Barta's bound for the Heisenberg model on a 12-site fragment of the square lattice

For 12 spins 1/2, H = Σ Sᵢ·Sⱼ over 16 bonds: 1–2, 1–3, 2–4, 3–4, 3–7, 4–5, 4–8, 5–6, 5–9, 6–10, 7–8, 8–9, 9–10, 9–11, 10–12, 11–12. Bound the lowest energy E with total Sᶻ = 0, and the step from E to the lowest energy with Sᶻ = 1.

Bounds are rounded outwards (lower ones down, upper ones up) unless marked “about”. Errors and the step's range come from the printed bounds.

Rotating the sublattice {1,4,6,7,9,12} by π about z (Marshall) makes every exchange element −1/2, so E ≥ min Hψ/ψ for any ψ > 0 on the 924 configurations with 6 spins down. By Lieb–Mattis the ground state has spin (6 − 6)/2 = 0, so E is its energy. If a counts antiparallel bonds, ψ = 1 has Hψ/ψ = 4 − a. As a is at most 16 and averages 16×2×6×6/(12×11) = 96/11, −12 ≤ E ≤ −4.727.

Take ψ = tᵃ with t = 1.31. Exchanging an antiparallel bond's spins adds −½t^(the change in a) to the diagonal energy. The worst configuration at each a:
a | configurations | down spins of the worst | Hψ/ψ
16 | 2 | {2,3,5,8,10,11} | −4 − ½(2t⁻² + 6t⁻³ + 2t⁻⁴ + 6t⁻⁵) ≥ −7.035
14 | 6 | {1,4,5,7,10,11} | −3 − ½(4t⁻¹ + 4t⁻² + 6t⁻³) ≥ −7.027
13 | 20 | {2,3,5,7,10,11} | −2.5 − ½(t³ + 2t⁻¹ + 4t⁻² + 6t⁻³) ≥ −6.888
12 | 30 | {2,3,6,8,9,11} | −2 − ½(t² + 2t + 4t⁻¹ + 2t⁻² + 3t⁻³) ≥ −6.945
11 | 92 | {2,3,4,5,10,11} | −1.5 − ½(t⁵ + t + 1 + 3t⁻¹ + 2t⁻² + 3t⁻³) ≥ −6.979
10 | 146 | {2,3,6,7,10,11} | −1 − ½(2t³ + 2t + 2 + 2t⁻¹ + 2t⁻²) ≥ −6.905
9 | 200 | {1,5,6,7,9,11} | −0.5 − ½(t⁵ + t² + 3t + 1 + 3t⁻¹) ≥ −6.898
8 | 204 | {1,7…11} | −½(2t⁵ + 2t + 2 + 2t⁻¹) ≥ −6.932
7 | 116 | {2,4,5,8,9,10} | 0.5 − ½(t⁵ + t⁴ + t³ + t² + 2t + t⁻¹) ≥ −6.576
6 | 82 | {2,4,5,8,9,11} | 1 − ½(2t⁵ + 2t³ + 2t²) ≥ −6.823
5 | 20 | {3…8} | 1.5 − ½(t⁴ + 4t³) ≥ −4.469
4 | 4 | {1…6} | 2 − ½(2t⁵ + 2t³) ≥ −4.107
2 | 2 | {1,2,3,4,7,8} | 3 − ½(2t⁵) ≥ −0.858
So E ≥ −7.035. Raising t worsens the row a = 11, and lowering it a = 16. Numerically, those values of a hold 17% and 16% of the true state's weight.

For comparison, H is the sum of the stars of 2 and 4 bonds around {1,4,6,7,9,12}, with the minima −(2 + 2)/4 and −(4 + 2)/4, so E ≥ −4×1 − 2×1.5 = −7.

The eigenvector certifies −6.50297 ≤ E ≤ −6.50296. Barta's and Rayleigh's bounds, each optimized, with parameters counted after symmetry and errors relative to that upper end:
  tᵃ (1 parameter): −7.000 (7.6%) and −6.173 (5.1%)
  a factor per bond (8 parameters): −6.896 (6.0%) and −6.307 (3.0%)
  + pairs at distance 2 (19 parameters, 0.1 s): −6.714 (3.2%) and −6.441 (0.95%)
  + all pairs (30 parameters, 0.2 s): −6.643 (2.2%) and −6.4938 (0.14%)
Rayleigh's best t is about 1.455, and at its unrounded value Barta's bound is about −10.7.

With 5 spins down, such functions give [−6.158, −5.871]. So by them alone the singlet–triplet gap lies between −6.158 + 6.4938 = 0.3358 and −5.871 + 6.643 = 0.772. That sector's eigenvector certifies [−5.89280, −5.89279], and the two eigenvectors narrow the difference to [0.61016, 0.61018].